Lattice gas on the AlB₂-type lattice, with a hard core, V₂, V₃, V₃′, ε_A and ε_B

The infinite AlB₂-type lattice consists of the integer points (x, y, z) with z even and x − y divisible by 3 (type A), or z odd and x − y not divisible by 3 (type B), with metric R² = 2x² + 2xy + 2y² + z². Each site has an occupation n = 0 or 1, and H = Σ V nᵢnⱼ, counting each pair once, with couplings labelled by symmetry class. No two particles may form a pair of class 1. A particle also costs ε_A on type A and ε_B on type B.

class | R² | example | pairs per site
1 | 2 | (1,0,1) to (0,1,1), B–B | 1
2 | 3 | (0,0,0) to (1,0,1), A–B | 4
3 | 4 | (1,0,−1) to (1,0,1), B–B | 2/3
3′ | 4 | (0,0,0) to (0,0,2), A–A | 1/3

Bound the least energy per site E₀ at each density θ from 0 to close packing, for (V₂, V₃, V₃′, ε_A, ε_B) = (4, 3, 2, 0, 3), (8, −6, 7, 5, 0), (6, 1, 2, 0, 1), (5, −4, 5, 0, 5) and (10, 3, 2, 1, 0).

With spatial averages θ = ⟨n⟩ and P = ⟨nᵢnⱼ⟩, the energy per site is E = 4V₂P₂ + (2/3)V₃P₃ + (1/3)V₃′P₃′ + (1/3)ε_A θ_A + (2/3)ε_B θ_B. An inequality that holds in every state of a small cluster can be averaged over all the cluster's symmetry images. That makes it a linear constraint on these moments in any configuration, periodic or not. Below, a, b, c, … are the values on a cluster's sites, in order, and brackets give the classes of their pairs. Coexisting domains of two structures attain the chord between their points (θ, E). Kanamori's method proves a chord to be E₀ by writing E minus the chord as a sum of nonnegative terms. Overall θ = (θ_A + 2θ_B)/3.

For (4, 3, 2, 0, 3), E = 2θ_B + 16P₂ + 2P₃ + (2/3)P₃′. A search of periodic cells suggests these structures, with moments (θ_A, θ_B, P₂, P₃, P₃′):
I: the empty lattice; (0, 0, 0, 0, 0); θ = 0, E = 0
II: particles only where z ≡ 0 mod 4 (6-site cell, space group P6/mmm); (1/2, 0, 0, 0, 0); θ = 1/6, E = 0
III: particles on type A and vacancies on type B; (1, 0, 0, 0, 1); θ = 1/3, E = 2/3
IV: particles only where 4x − 4y + 3z ≡ 0, 1, 11 mod 12 (6-site cell, space group P-3m1); (1/2, 1/2, 1/4, 0, 0); θ = 1/2, E = 5
V: vacancies only where 4x − 4y + 3z ≡ 1, 11 mod 12 (6-site cell, space group P6₃/mmc); (1, 1/2, 1/2, 0, 1); θ = 2/3, E = 29/3

Chord I–II is exact, as E = 2θ_B + 16P₂ + 2P₃ + (2/3)P₃′ ≥ 0.
On the triangle a (0,0,0), b (1,0,1), c (0,0,2) [types ABA; ab, bc in class 2; ac in 3′], the integer N = a+b+c has ⟨N⟩ = 2θ_A + θ_B and ⟨N²⟩ = 2θ_A + θ_B + 4P₂ + 2P₃′, so (N−1)(N−2) ≥ 0 gives L₁ = 1 − 2θ_A − θ_B + 2P₂ + P₃′ ≥ 0.
Chord II–III is exact, as E − (4θ − 2/3) = (2/3)L₁ + (44/3)P₂ + 2P₃ ≥ 0.
On the triangle a (0,0,0), b (1,0,1), c (0,1,1) [types ABB; bc excluded; ab, ac in 2], (a+b+c−1)(a+b+c−2) ≥ 0 gives L₂ = 1 − θ_A − 2θ_B + 2P₂ ≥ 0.
Chord III–IV is exact, as E − (26θ − 8) = (2/3)L₁ + (22/3)L₂ + 2P₃ ≥ 0.
On (0,0,0), (0,0,2) [types AA; in class 3′], L₃ = ⟨(1−a)(1−b)⟩ = 1 − 2θ_A + P₃′ ≥ 0.
On (1,0,1), (0,1,1) [types BB; excluded], L₄ = ⟨(1−a)(1−b)⟩ = 1 − 2θ_B ≥ 0.
Chord IV–V is exact, as E − (28θ − 9) = 8L₂ + (2/3)L₃ + (1/3)L₄ + 2P₃ ≥ 0.
Also 2/3 − θ = (1/3)L₄ + (1/3)(1 − θ_A), so V is close-packed.

So at chemical potential μ the ground state has θ = 1/6 for 0 < μ < 4, θ = 1/3 for 4 < μ < 26 and θ = 1/2 for 26 < μ < 28. A linear program at fixed θ also bounds E₀, starting from the range that the one-site moments leave each term alone (Fréchet's inequalities). The table gives its bound at the θ of II, III, IV and V as larger clusters are admitted, and the worst gap there, relative to |E| = 29/3 of V.

θ | 1/6 | 1/3 | 1/2 | 2/3 | gap
each term alone (Fréchet) | 0 | 1/2 | 1 | 4 | 59%
plus L on ≤ 2 sites | 0 | 1/2 | 1 | 29/3 | 41%
plus L on ≤ 3 sites | 0 | 2/3 | 5 | 29/3 | 0

For (8, −6, 7, 5, 0), E = (5/3)θ_A + 32P₂ − 4P₃ + (7/3)P₃′. The candidates are:
I: θ = 0, E = 0
VI: particles only where x − y ≡ 1 mod 3 (3-site cell, space group P-6m2); (0, 1/2, 0, 1/2, 0); θ = 1/3, E = −2
VII: particles only where 4x − 4y + 3z ≡ 0, 5, 11 mod 12 (6-site cell, space group P-6m2); (1/2, 1/2, 1/4, 1/2, 0); θ = 1/2, E = 41/6
VIII: vacancies only where x − y ≡ 1 mod 3 (3-site cell, space group P-6m2); (1, 1/2, 1/2, 1/2, 1); θ = 2/3, E = 18

On (1,0,−1), (1,0,1) [types BB; in class 3], L₅ = ⟨a(1−b)⟩ = θ_B − P₃ ≥ 0.
Chord I–VI is exact, as E + 6θ = 4L₅ + (11/3)θ_A + 32P₂ + (7/3)P₃′ ≥ 0.
Chord VI–VII is exact, as E − (53θ − 59/3) = 16L₂ + (11/3)L₄ + 4L₅ + (7/3)P₃′ ≥ 0.
Chord VII–VIII is exact, as E − (67θ − 80/3) = 16L₂ + (7/3)L₃ + (25/3)L₄ + 4L₅ ≥ 0.
So θ = 1/3 for −6 < μ < 53 and θ = 1/2 for 53 < μ < 67. At θ = 2/3 the linear program's bound, with Fréchet's inequalities always kept, drops from 18 to 83/6 without L₄. No other single L matters there.

For (6, 1, 2, 0, 1), E = (2/3)θ_B + 24P₂ + (2/3)P₃ + (2/3)P₃′. The candidates are:
I: θ = 0, E = 0
II: θ = 1/6, E = 0
IX: particles only where 4x − 4y + 3z ≡ 1, 11 mod 12 (6-site cell, space group P6₃/mmc); (0, 1/2, 0, 0, 0); θ = 1/3, E = 1/3
IV: θ = 1/2, E = 19/3
V: θ = 2/3, E = 13

Chord I–II is exact, as E = (2/3)θ_B + 24P₂ + (2/3)P₃ + (2/3)P₃′ ≥ 0.
On the tetrahedron a (0,0,0), b (1,0,1), c (0,1,1), d (0,0,2) [types ABBA; bc excluded; ab, ac, bd, cd in 2; ad in 3′], N = a+b+c+d has ⟨N⟩ = 2θ_A + 2θ_B and ⟨N²⟩ = 2θ_A + 2θ_B + 8P₂ + 2P₃′, so (N−1)(N−2) ≥ 0 gives L₆ = 1 − 2θ_A − 2θ_B + 4P₂ + P₃′ ≥ 0.
Chord II–IX is exact, as E − (2θ − 1/3) = (1/3)L₆ + (68/3)P₂ + (2/3)P₃ + (1/3)P₃′ ≥ 0.
Chord IX–IV is exact, as E − (36θ − 35/3) = (34/3)L₂ + (1/3)L₆ + (2/3)P₃ + (1/3)P₃′ ≥ 0.
Chord IV–V is exact, as E − (40θ − 41/3) = 12L₂ + (2/3)L₃ + L₄ + (2/3)P₃ ≥ 0.
So θ = 1/6 for 0 < μ < 2, θ = 1/3 for 2 < μ < 36 and θ = 1/2 for 36 < μ < 40. At θ = 2/3 the linear program's bound drops from 13 to 77/6 without L₄. No other single L matters there.

For (5, −4, 5, 0, 5), E = (10/3)θ_B + 20P₂ − (8/3)P₃ + (5/3)P₃′. The candidates are:
I: θ = 0, E = 0
II: θ = 1/6, E = 0
VI: θ = 1/3, E = 1/3
VII: θ = 1/2, E = 16/3
VIII: θ = 2/3, E = 12

Chord I–II is exact, as E = (8/3)L₅ + (2/3)θ_B + 20P₂ + (5/3)P₃′ ≥ 0.
Chord II–VI is exact, as E − (2θ − 1/3) = (8/3)L₅ + (1/3)L₆ + (56/3)P₂ + (4/3)P₃′ ≥ 0.
Chord VI–VII is exact, as E − (30θ − 29/3) = (28/3)L₂ + (8/3)L₅ + (1/3)L₆ + (4/3)P₃′ ≥ 0.
Chord VII–VIII is exact, as E − (40θ − 44/3) = 10L₂ + (5/3)L₃ + 3L₄ + (8/3)L₅ ≥ 0.
So θ = 1/6 for 0 < μ < 2, θ = 1/3 for 2 < μ < 30 and θ = 1/2 for 30 < μ < 40. At θ = 2/3 the linear program's bound drops from 12 to 21/2 without L₄. No other single L matters there.

For (10, 3, 2, 1, 0), E = (1/3)θ_A + 40P₂ + 2P₃ + (2/3)P₃′. The candidates are:
I: θ = 0, E = 0
IX: θ = 1/3, E = 0
IV: θ = 1/2, E = 61/6
V: θ = 2/3, E = 21

Chord I–IX is exact, as E = (1/3)θ_A + 40P₂ + 2P₃ + (2/3)P₃′ ≥ 0.
Chord IX–IV is exact, as E − (61θ − 61/3) = 20L₂ + (1/3)L₄ + 2P₃ + (2/3)P₃′ ≥ 0.
Chord IV–V is exact, as E − (65θ − 67/3) = 20L₂ + (2/3)L₃ + (5/3)L₄ + 2P₃ ≥ 0.
So θ = 1/3 for 0 < μ < 61 and θ = 1/2 for 61 < μ < 65.

The searches whose results were kept took 1 s.